Which solvable potential comes closest to a sum of two powers?

In the continuum in three dimensions, H = −∇² + V(r) (ħ = 1, mass ½), with V(r) = r² − 4/r^(3/2). With n radial nodes, bound the levels (n = 0, ℓ = 0), (n = 0, ℓ = 1), (n = 1, ℓ = 0) and (n = 2, ℓ = 0) by pointwise comparison with solvable potentials. Errors, in brackets, are relative to the kinetic energy.

Bounds are rounded outwards (lower ones down, upper ones up). Errors and the gap come from the printed numbers.

Let U be V plus the centrifugal term. If U − W ≥ c everywhere, min–max puts each level above c plus W's level, and U − W ≤ c puts it below. Each c is proved in interval arithmetic, for rounded parameters. Only some of the forms tried are listed. On each side the last is the best, leaving aside any that barely improves on a simpler one. Errors are measured from the middle of the node count's interval.

For n = 0, ℓ = 0, U = r² − 4/r^(3/2), and a validated node count gives −76.5 < E < −76.4, with a kinetic energy near 229.
- The Kratzer form, W = s(s − 1)/r² − b/r, has the level −b²/(2n + 2s)². With s = 0.67 and b = 18.3: W = −0.2211/r² − 18.3/r and U − W ≥ 11.7, tightest at r ≈ 0.013 and 1.9. Adding −(18.3/1.34)² ≈ −186.5 gives E ≥ −175 (43%).
- The Eckart form, W = s(s − 1)α²/sinh²(αr) − bα coth(αr), has the level −b²/(2n + 2s)² − α²(n + s)² if b > 2α(n + s)². With α = 13, s = 0.78 and b = 25.5: W = −29.0004/sinh²(13r) − 331.5 coth(13r) and U − W ≥ 267.7, tightest at r ≈ 0.0094 and 0.090. Adding −(25.5/1.56)² − 10.14² ≈ −370.0 gives E ≥ −103 (12%).
- The oscillator form, W = s(s − 1)/r² + b²r², has the level b(4n + 2s + 1). With s = 1 and b = 5.36: W = 28.7296r² and U − W ≤ −18.1, tightest at r ≈ 0.53. Adding 5.36·3 ≈ 16.1 gives E ≤ −2 (33%).
- The trigonometric Rosen–Morse form, W = s(s − 1)α²/sin²(αr) − bα cot(αr), has the level −b²/(2n + 2s)² + α²(n + s)² inside a wall at π/α. With α = 0.32, s = 1 and b = 17.9: W = −5.728 cot(0.32r) and U − W ≤ 60.4, tightest at r ≈ 8.8. Adding 0.32² − (17.9/2)² ≈ −80.0 gives E ≤ −19 (25%).
- From above, the search found no gain from moving s away from 1 in the oscillator form.
The gap is 37%. This is how far the two best curves lie from U:
r | 0.017 | 0.044 | 0.099 | 0.19 | 0.32
probability inside r | 2% | 15% | 50% | 85% | 98%
Eckart, below | 36 | 20 | 0.5 | 21 | 42
trigonometric Rosen–Morse, above | 812 | 87 | 8 | 15 | 27

For n = 0, ℓ = 1, U = r² − 4/r^(3/2) + 2/r², and a validated node count gives 1.193 < E < 1.194, with a kinetic energy near 5.49.
- Kratzer, with s = 1.77 and b = 6.77: W = 1.3629/r² − 6.77/r and U − W ≥ 4.406, tightest at r ≈ 0.12 and 1.0. Adding −(6.77/3.54)² ≈ −3.657 gives E ≥ 0.74 (8.3%).
- The Pöschl–Teller form, W = α²s(s − 1)/sinh²(αr) − α²b(b + 1) sech²(αr), has the level −α²(b − s − 2n)² if b > s + 2n. With α = 0.76, s = 1.12 and b = 3.36: W = 0.07762944/sinh²(0.76r) − 8.46160896 sech²(0.76r) and U − W ≥ 3.731, tightest at r ≈ 0.44 and 1.4. Adding −(0.76·2.24)² ≈ −2.898 gives E ≥ 0.83 (6.6%).
- Oscillator, with s = 2 and b = 1.5: W = 2/r² + 2.25r² and U − W ≤ −4.81, tightest at r ≈ 1.3. Adding 1.5·5 ≈ 7.500 gives E ≤ 2.69 (27%).
- Trigonometric Rosen–Morse, with α = 0.81, s = 2 and b = 6.5: W = 1.3122/sin²(0.81r) − 5.265 cot(0.81r) and U − W ≤ 1.535, tightest at r ≈ 0.86 and 2.2. Adding 1.62² − (6.5/4)² ≈ −0.016 gives E ≤ 1.52 (5.9%).

For n = 1, ℓ = 0, U = r² − 4/r^(3/2), and a validated node count gives −1.90 < E < −1.89, with a kinetic energy near 11.5.
- Eckart, with α = 2.8, s = 0.67 and b = 18.7: W = −1.733424/sinh²(2.8r) − 52.36 coth(2.8r) and U − W ≥ 48.12, tightest at r ≈ 0.013 and 0.61. Adding −(18.7/3.34)² − 4.676² ≈ −53.21 gives E ≥ −5.1 (28%).
- Oscillator, with s = 1 and b = 1.21: W = 1.4641r² and U − W ≤ −3.14, tightest at r ≈ 1.7. Adding 1.21·7 ≈ 8.47 gives E ≤ 5.4 (63%).
- Trigonometric Rosen–Morse, with α = 0.81, s = 1 and b = 6.94: W = −5.6214 cot(0.81r) and U − W ≤ 2.5, tightest at r ≈ 2.5. Adding 1.62² − (6.94/4)² ≈ −0.39 gives E ≤ 2.2 (36%).

For n = 2, ℓ = 0, U = r² − 4/r^(3/2), and a validated node count gives 4.291 < E < 4.292, with a kinetic energy near 8.44.
- Kratzer, with s = 0.59 and b = 16.7: W = −0.2419/r² − 16.7/r and U − W ≥ 10.93, tightest at r ≈ 0.015 and 1.8. Adding −(16.7/5.18)² ≈ −10.394 gives E ≥ 0.53 (45%).
- Oscillator, with s = 1 and b = 1.08: W = 1.1664r² and U − W ≤ −2.026, tightest at r ≈ 2.3. Adding 1.08·11 ≈ 11.880 gives E ≤ 9.86 (66%).
- Trigonometric Rosen–Morse, with α = 0.78, s = 1 and b = 7.28: W = −5.6784 cot(0.78r) and U − W ≤ 3.023, tightest at r ≈ 0.66 and 2.7. Adding 2.34² − (7.28/6)² ≈ 4.003 gives E ≤ 7.03 (32%).

By these comparisons, the step from (n = 1, ℓ = 0) up to (n = 0, ℓ = 1) is between −1.4 and 6.7, which leaves their order open.